A particle in a convex quadrilateral

The vertices are A(0, 0), B(3, 1), C(2, 2) and D(1, 2). Bound the lowest eigenvalue λ of the continuum −∇² with hard walls.

Bounds are rounded outwards (lower ones down, upper ones up), and mean energies are rounded up. Gaps and errors come from the printed bounds.

Each side has a linear function d that vanishes on it, and a point's distance from it is d/|∇d|.

side | function | length | value at (3/2, 5/4) | length/distance
AB | d₁ = 3y − x | √10 | 9/4 | 40/9
BC | d₂ = 4 − x − y | √2 | 5/4 | 8/5
CD | d₃ = 2 − y | 1 | 3/4 | 4/3
DA | d₄ = 2x − y | √5 | 7/4 | 20/7

The area is S = 3, the perimeter P = 7.8126, and the last column adds up to Q = 10.235. As 2d₁ + 5d₃ + d₄ = 10, the inradius is R ≤ 10/(2√10 + 5 + √5) ≤ 0.7375. With j = 2.4048255… the first zero of J₀, the classical inequalities for convex regions give:

name | inequality | bound
Hersch | λ ≥ (π/2R)² | 4.536
Makai | λ ≥ (πP/4S)² | 4.183
Faber–Krahn | λ ≥ πj²/S | 6.056
Pólya–Szegő | λ ≤ j²Q/2S | 9.866
Pólya | λ ≤ (πP/2S)² | 16.74

Next, |∇ψ|² = (∂yψ)² + (∂xψ)². The longest chords in these directions are (5/3)×(0, 1) (between D and (1, 1/3)) and (5/2)×(1, 0) (between B and (1/2, 1)). On a chord t×v, the squared derivative along v costs at least π²/t², so λ ≥ π²(9/25 + 4/25) ≥ 5.132.

Barta's bound is the infimum of −∇²φ/φ for a positive φ. With φ = d₁ d₂^0.8 d₃^0.3 d₄^0.9 that ratio is

0.32/d₂² + 0.21/d₃² + 0.45/d₄² + 3.2/(d₁d₂) + 1.8/(d₁d₃) + 9/(d₁d₄) − 0.48/(d₂d₃) + 1.44/(d₂d₄) − 0.54/(d₃d₄).

Exact Bernstein coefficients on 22 triangles show it to be at least 4.81. At (1.5, 1.4), where d = (2.7, 1.1, 0.6, 1.6), it is 4.824. This bound is below Faber–Krahn's.

Crouzeix–Raviart elements prove λ₂ ≥ 15.1, so Temple's bound is mean − variance/(15.1 − mean). The trial states are d₁d₂d₃d₄ times a polynomial. The mean energy and variance below belong to the polynomial that is best for Temple, and Rayleigh's upper bound has its own.

degree | terms | mean | variance | Temple | Rayleigh | gap/Rayleigh | time
0 | 1 | 10.70 | 116 | no bound | 10.70 | – | 5 ms
1 | 3 | 8.315 | 20.33 | 5.318 | 8.179 | 35% | 6 ms
2 | 6 | 8.0377 | 8.565 | 6.824 | 7.788 | 12% | 8 ms
4 | 15 | 8.876 | 9.57 | 7.338 | 7.706 | 4.8% | 10 ms
6 | 28 | 9.2943 | 10.36 | 7.509 | 7.695 | 2.4% | 20 ms
8 | 45 | 9.163 | 9.62 | 7.542 | 7.6901 | 1.9% | 40 ms

Lehmann–Goerisch with 406 quintic finite-element functions gives 7.687453 ≤ λ ≤ 7.687470. Measured from the latter, Temple's error at degree 8 is about 55 times Rayleigh's. At C, with 135.0°, ψ grows as r^1.33, but these polynomials as r².